Rotating before bounding: five Pauli strings on two qubits

Each site has a spin ½ with Pauli matrices X, Y, Z, and a string is a product of these. Enclose the lowest eigenvalue E₀ of
  (a) H = X₂ − Z₁X₂ + 3Z₁Z₂ − Y₁Z₂ + X₁Y₂
  (b) H = −X₂ − 3Z₁X₂ − 3Z₁Z₂ + 2Y₁Z₂ − 2X₁Y₂
  (c) H = −3X₂ − 3Z₁X₂ − 3Z₁Z₂ − Y₁Z₂ + X₁Y₂

Bounds, including intermediate ones, are rounded outwards (lower ones down, upper ones up). Percentages come from the rounded numbers as printed.

(a) A sum Σ aP of mutually anticommuting strings squares to Σ a², so it is at least −√(Σ a²). Splitting the terms into such groups,
  X₂ + 3Z₁Z₂ − Y₁Z₂ ≥ −√(1 + 9 + 1) = −√11
  −Z₁X₂ + X₁Y₂ ≥ −2 (term by term)
and E₀ ≥ −2 − √11 ≥ −5.3167.

A unitary U = exp(iθG/2) keeps the spectrum but changes this bound, so G and θ can be chosen to improve it. A string P that anticommutes with G becomes U†PU = cP + i·sPG, where c = cos θ and s = sin θ. G = Y₂ with c = 0.96, s = 0.28 sends
  X₂ → 0.96X₂ − 0.28Z₂, −Z₁X₂ → −0.96Z₁X₂ + 0.28Z₁Z₂, 3Z₁Z₂ → 2.88Z₁Z₂ + 0.84Z₁X₂, −Y₁Z₂ → −0.96Y₁Z₂ − 0.28Y₁X₂
and gives H′ = 0.96X₂ − 0.28Z₂ − 0.12Z₁X₂ + 3.16Z₁Z₂ − 0.96Y₁Z₂ − 0.28Y₁X₂ + X₁Y₂.

Grouping again,
  0.96X₂ + 3.16Z₁Z₂ − 0.96Y₁Z₂ ≥ −3.44
  −0.12Z₁X₂ − 0.28Y₁X₂ ≥ −0.305
  −0.28Z₂ + X₁Y₂ ≥ −1.039
so E₀ ≥ −4.784.

For an upper bound, use the original H and take the state (unnormalized, with Z = 1 on ↑):
  −i|↑↑⟩ − 4i|↑↓⟩ + 5|↓↑⟩ − 2|↓↓⟩ on sites 1 and 2, with ⟨X₂⟩ = −6/23, ⟨X₁Y₂⟩ = −22/23, ⟨Y₁Z₂⟩ = 13/23, ⟨Z₁X₂⟩ = 14/23, ⟨Z₁Z₂⟩ = −18/23
This gives ⟨H⟩ = −6/23 − 14/23 + 3·(−18/23) − 13/23 − 22/23 = −109/23 ≤ −4.7391.

Hence −4.784 ≤ E₀ ≤ −4.7391, a gap of 0.95% of the trial energy's depth below the spectrum's mean (at 0). Numerically (uncertified) E₀ ≈ −4.7417, so the lower bound has 94% of the slack.

(b) Grouping the terms,
  −X₂ + 2Y₁Z₂ ≥ −√(1 + 4) = −√5
  −3Z₁X₂ − 3Z₁Z₂ ≥ −√(9 + 9) = −3√2
  −2X₁Y₂ ≥ −2
and E₀ ≥ −2 − 3√2 − √5 ≥ −8.4788.

G = Y₂ with c = 0.6, s = 0.8 sends
  −X₂ → −0.6X₂ + 0.8Z₂, −3Z₁X₂ → −1.8Z₁X₂ + 2.4Z₁Z₂, −3Z₁Z₂ → −1.8Z₁Z₂ − 2.4Z₁X₂, 2Y₁Z₂ → 1.2Y₁Z₂ + 1.6Y₁X₂
and gives H′ = −0.6X₂ + 0.8Z₂ − 4.2Z₁X₂ + 0.6Z₁Z₂ + 1.2Y₁Z₂ + 1.6Y₁X₂ − 2X₁Y₂.

Grouping again,
  −0.6X₂ − 2X₁Y₂ ≥ −2.089
  −4.2Z₁X₂ + 1.6Y₁X₂ + 0.8Z₂ ≥ −4.566
  0.6Z₁Z₂ + 1.2Y₁Z₂ ≥ −1.342
so E₀ ≥ −7.997.

For an upper bound, use the original H and take the state:
  5|↑↑⟩ + 3|↑↓⟩ − 2i|↓↑⟩ + 4i|↓↓⟩ on sites 1 and 2, with ⟨X₂⟩ = 7/27, ⟨X₁Y₂⟩ = 26/27, ⟨Y₁Z₂⟩ = −22/27, ⟨Z₁X₂⟩ = 23/27, ⟨Z₁Z₂⟩ = 14/27
This gives ⟨H⟩ = −7/27 − 3·(23/27) − 3·(14/27) + 2·(−22/27) − 2·(26/27) = −214/27 ≤ −7.9259.

Hence −7.997 ≤ E₀ ≤ −7.9259, a gap of 0.90% of the trial energy's depth below the spectrum's mean (at 0). Numerically E₀ ≈ −7.9353, so the lower bound has 87% of the slack.

(c) Grouping the terms,
  −3X₂ − 3Z₁Z₂ − Y₁Z₂ ≥ −√(9 + 9 + 1) = −√19
  −3Z₁X₂ + X₁Y₂ ≥ −4 (term by term)
and E₀ ≥ −4 − √19 ≥ −8.3589.

G = Y₂ with c = 0.6, s = 0.8 sends
  −3X₂ → −1.8X₂ + 2.4Z₂, −3Z₁X₂ → −1.8Z₁X₂ + 2.4Z₁Z₂, −3Z₁Z₂ → −1.8Z₁Z₂ − 2.4Z₁X₂, −Y₁Z₂ → −0.6Y₁Z₂ − 0.8Y₁X₂
and gives H′ = −1.8X₂ + 2.4Z₂ − 4.2Z₁X₂ + 0.6Z₁Z₂ − 0.6Y₁Z₂ − 0.8Y₁X₂ + X₁Y₂.
G = X₁Z₂ with c = 0.96, s = 0.28 sends
  −1.8X₂ → −1.728X₂ − 0.504X₁Y₂, 0.6Z₁Z₂ → 0.576Z₁Z₂ − 0.168Y₁, −0.6Y₁Z₂ → −0.576Y₁Z₂ − 0.168Z₁, X₁Y₂ → 0.96X₁Y₂ − 0.28X₂
and gives H″ = −2.008X₂ + 0.456X₁Y₂ + 2.4Z₂ − 4.2Z₁X₂ + 0.576Z₁Z₂ − 0.168Y₁ − 0.576Y₁Z₂ − 0.168Z₁ − 0.8Y₁X₂.

Grouping again,
  −0.168Z₁ − 0.168Y₁ + 0.456X₁Y₂ ≥ −0.515
  −2.008X₂ + 0.576Z₁Z₂ − 0.576Y₁Z₂ ≥ −2.167
  −4.2Z₁X₂ − 0.8Y₁X₂ + 2.4Z₂ ≥ −4.904
so E₀ ≥ −7.586.

For an upper bound, use the original H and take the state:
  6|↑↑⟩ + 4|↑↓⟩ + i|↓↑⟩ − 2i|↓↓⟩ on sites 1 and 2, with ⟨X₂⟩ = 44/57, ⟨X₁Y₂⟩ = −32/57, ⟨Y₁Z₂⟩ = 28/57, ⟨Z₁X₂⟩ = 52/57, ⟨Z₁Z₂⟩ = 23/57
This gives ⟨H⟩ = −3·(44/57) − 3·(52/57) − 3·(23/57) − 28/57 − 32/57 = −139/19 ≤ −7.3157.

Hence −7.586 ≤ E₀ ≤ −7.3157, a gap of 3.7% of the trial energy's depth below the spectrum's mean (at 0). Numerically E₀ ≈ −7.3306, so the lower bound has 94% of the slack.